Casimir bounds for a Heisenberg magnet on a graph of seven sites and ten bonds

Site i has spin sᵢ and spin vector Sᵢ (ħ = 1). Enclose the lowest eigenvalue E₀ of
  (a) H = 5S₁·S₂ + 2S₂·S₃ + 4S₂·S₄ + 4S₂·S₅ + 5S₃·S₆ + 5S₄·S₅ + 2S₄·S₆ + 4S₄·S₇ + 2S₅·S₆ + 4S₅·S₇, with all spins 1/2
  (b) H = 3S₁·S₂ + 3S₂·S₃ + 3S₂·S₄ + 3S₂·S₅ + 3S₃·S₆ + 2S₄·S₅ + S₄·S₆ + 3S₄·S₇ + S₅·S₆ + 3S₅·S₇, with all spins 1

Bounds are rounded outwards (lower ones down, upper ones up). Percentages come from the rounded numbers as printed.

(a) Giving each term its own lowest eigenvalue, E₀ ≥ −111/4. Larger blocks can do better, and the addition of angular momenta solves some of them.

If the spins of two groups of sites add up to p ≥ q, the scalar product of their spin vectors is at least −q(p + 1). Allowing stars (a site with some of its neighbours), write H as the sum of the left sides in
  3S₁·S₂ ≥ −3·(1/2)·(3/2) = −9/4
  5S₃·S₆ ≥ −5·(1/2)·(3/2) = −15/4
  2S₂·(S₁ + S₃ + S₄ + S₅) ≥ −2·(1/2)·3 = −3
  (1/2)S₄·(S₅ + S₇) ≥ −(1/2)·(1/2)·2 = −1/2
  2S₄·(S₂ + S₅ + S₆ + S₇) ≥ −3
  (1/2)S₅·(S₄ + S₇) ≥ −1/2
  2S₅·(S₂ + S₄ + S₆ + S₇) ≥ −3
  (3/2)S₇·(S₄ + S₅) ≥ −(3/2)·(1/2)·2 = −3/2
The shared terms add up: 3 + 2 = 5 for S₁·S₂; 2 + 2 = 4 for S₂·S₄, S₂·S₅; 1/2 + 2 + 1/2 + 2 = 5 for S₄·S₅; 1/2 + 2 + 3/2 = 4 for S₄·S₇, S₅·S₇. So E₀ ≥ −35/2 = −17.5.

Over all pairs of a group with total spin S, Σ Sᵢ·Sⱼ = [S(S+1) − Σ sᵢ(sᵢ+1)]/2. Allowing fully connected groups, write H as the sum of the left sides in
  S₁·S₂ ≥ −(1/2)·(3/2) = −3/4
  4S₃·S₆ ≥ −4·(1/2)·(3/2) = −3
  2S₂·(S₁ + S₄ + S₅) ≥ −2·(1/2)·(5/2) = −5/2
  2S₂·(S₁ + S₃ + S₄ + S₅) ≥ −3
  S₆·(S₃ + S₄ + S₅) ≥ −(1/2)·(5/2) = −5/4
  S₄·S₅ + S₄·S₆ + S₅·S₆ ≥ (3/4 − 3·(3/4))/2 = −3/4
  4[S₄·S₅ + S₄·S₇ + S₅·S₇] ≥ 4(3/4 − 3·(3/4))/2 = −3
Here 1 + 2 + 2 = 5 for S₁·S₂; 4 + 1 = 5 for S₃·S₆; 2 + 2 = 4 for S₂·S₄, S₂·S₅; 1 + 1 = 2 for S₄·S₆, S₅·S₆; 1 + 4 = 5 for S₄·S₅. So E₀ ≥ −57/4 = −14.25. Allowing bipartite blocks (two groups with every bond between them) gains nothing.

For an upper bound, take 3a − 2b − c − d, where a = (1,2)(3,6)(4,7), b = (2,4)(3,6)(5,7), c = (2,3)(4,7)(5,6), d = (1,7)(2,5)(4,6) are products of singlets (↑↓ − ↓↑)/√2, with the free spin up. Between two of them, Sᵢ·Sⱼ is −3/4 or 3/4 times the overlap if their bonds link i to j in an odd or even number of steps, and otherwise 0. So
  ⟨a|H|a⟩ = (3/4)(−5 − 5 − 4) = −21/2
  ⟨a|b⟩ = −1/4, ⟨a|H|b⟩ = (−3/16)(−5 − 4 − 4 − 5 + 5 − 4 − 4) = 63/16
  ⟨a|c⟩ = −1/4, ⟨a|H|c⟩ = (−3/16)(−5 − 2 − 4 − 5 − 4 − 2) = 33/8
  ⟨a|d⟩ = −1/8, ⟨a|H|d⟩ = (−3/32)(−5 − 2 − 4 − 4 − 5 + 5 − 2 − 4 − 2 − 4) = 81/32
  ⟨b|H|b⟩ = (3/4)(−4 − 5 − 4) = −39/4
  ⟨b|c⟩ = 1/4, ⟨b|H|c⟩ = (3/16)(−2 − 4 − 4 − 5 + 5 − 2 − 4 − 2 − 4) = −33/8
  ⟨b|d⟩ = 1/8, ⟨b|H|d⟩ = (3/32)(−5 − 2 − 4 − 4 − 5 + 5 − 2 − 4 − 2 − 4) = −81/32
  ⟨c|H|c⟩ = (3/4)(−2 − 4 − 2) = −6
  ⟨c|d⟩ = 1/8, ⟨c|H|d⟩ = (3/32)(−5 − 2 − 4 − 4 − 5 + 5 − 2 − 4 − 2 − 4) = −81/32
  ⟨d|H|d⟩ = (3/4)(−4 − 2) = −9/2
and ⟨H⟩ = [9·(−21/2) − 12·(63/16) − 6·(33/8) − 6·(81/32) + 4·(−39/4) + 4·(−33/8) + 4·(−81/32) − 6 + 2·(−81/32) − 9/2]/[9 − 12·(−1/4) − 6·(−1/4) − 6·(−1/8) + 4 + 4·(1/4) + 4·(1/8) + 1 + 2·(1/8) + 1] = −2103/176 ≤ −11.9488.

Hence −14.25 ≤ E₀ ≤ −11.9488, a gap of 19% of the trial energy's depth below the spectrum's mean (at 0). Numerically (uncertified) E₀ ≈ −12.3433, so the lower bound has 83% of the slack.

(b) Term by term, E₀ ≥ −50.

Allowing stars, write H as the sum of the left sides in
  S₁·S₂ ≥ −1·2 = −2
  2S₃·S₆ ≥ −2·1·2 = −4
  2S₂·(S₁ + S₃ + S₄ + S₅) ≥ −2·1·5 = −10
  S₃·(S₂ + S₆) ≥ −1·3 = −3
  S₄·(S₂ + S₅ + S₆ + S₇) ≥ −1·5 = −5
  S₅·(S₂ + S₄ + S₆ + S₇) ≥ −5
  2S₇·(S₄ + S₅) ≥ −2·1·3 = −6
Here 1 + 2 = 3 for S₁·S₂, S₄·S₇, S₅·S₇; 2 + 1 = 3 for S₃·S₆, S₂·S₃, S₂·S₄, S₂·S₅; 1 + 1 = 2 for S₄·S₅. So E₀ ≥ −35.

Allowing fully connected groups, write H as the sum of the left sides in
  2S₃·S₆ ≥ −4
  3S₂·(S₁ + S₃ + S₄ + S₅) ≥ −3·1·5 = −15
  S₆·(S₃ + S₄ + S₅) ≥ −1·4 = −4
  S₇·(S₄ + S₅) ≥ −3
  2[S₄·S₅ + S₄·S₇ + S₅·S₇] ≥ 2(0 − 3·2)/2 = −6
Here 2 + 1 = 3 for S₃·S₆; 1 + 2 = 3 for S₄·S₇, S₅·S₇. So E₀ ≥ −32. Allowing bipartite blocks gains nothing.

For an upper bound, take the state with
  S₁ + S₃ + S₄ + S₅ (spin 4) and S₂ + S₆ + S₇ (spin 3) coupled to spin 1 up, with scalar product −15 and ⟨S₁ᶻ⟩ = ⟨S₃ᶻ⟩ = ⟨S₄ᶻ⟩ = ⟨S₅ᶻ⟩ = 5/8, ⟨S₂ᶻ⟩ = ⟨S₆ᶻ⟩ = ⟨S₇ᶻ⟩ = −1/2
In a group of sites at its largest spin p, Sᵢ acts as sᵢ/p times the group's spin, and an inner bond gives sᵢsⱼ. The moments follow from a rule: if spins p and q are coupled to total spin S with Sᶻ = S, the first has the mean z component [S(S+1) + p(p+1) − q(q+1)]/(2S + 2). This gives ⟨H⟩ = 3·(−5/4) + 3·(−5/4) + 3·(−5/4) + 3·(−5/4) + 3·(−5/4) + 2 − 5/4 + 3·(−5/4) − 5/4 + 3·(−5/4) = −107/4 = −26.75.

Hence −32 ≤ E₀ ≤ −26.75, a gap of 20% of the trial energy's depth below the spectrum's mean (at 0). Numerically E₀ ≈ −28.1633, so the lower bound has 73% of the slack.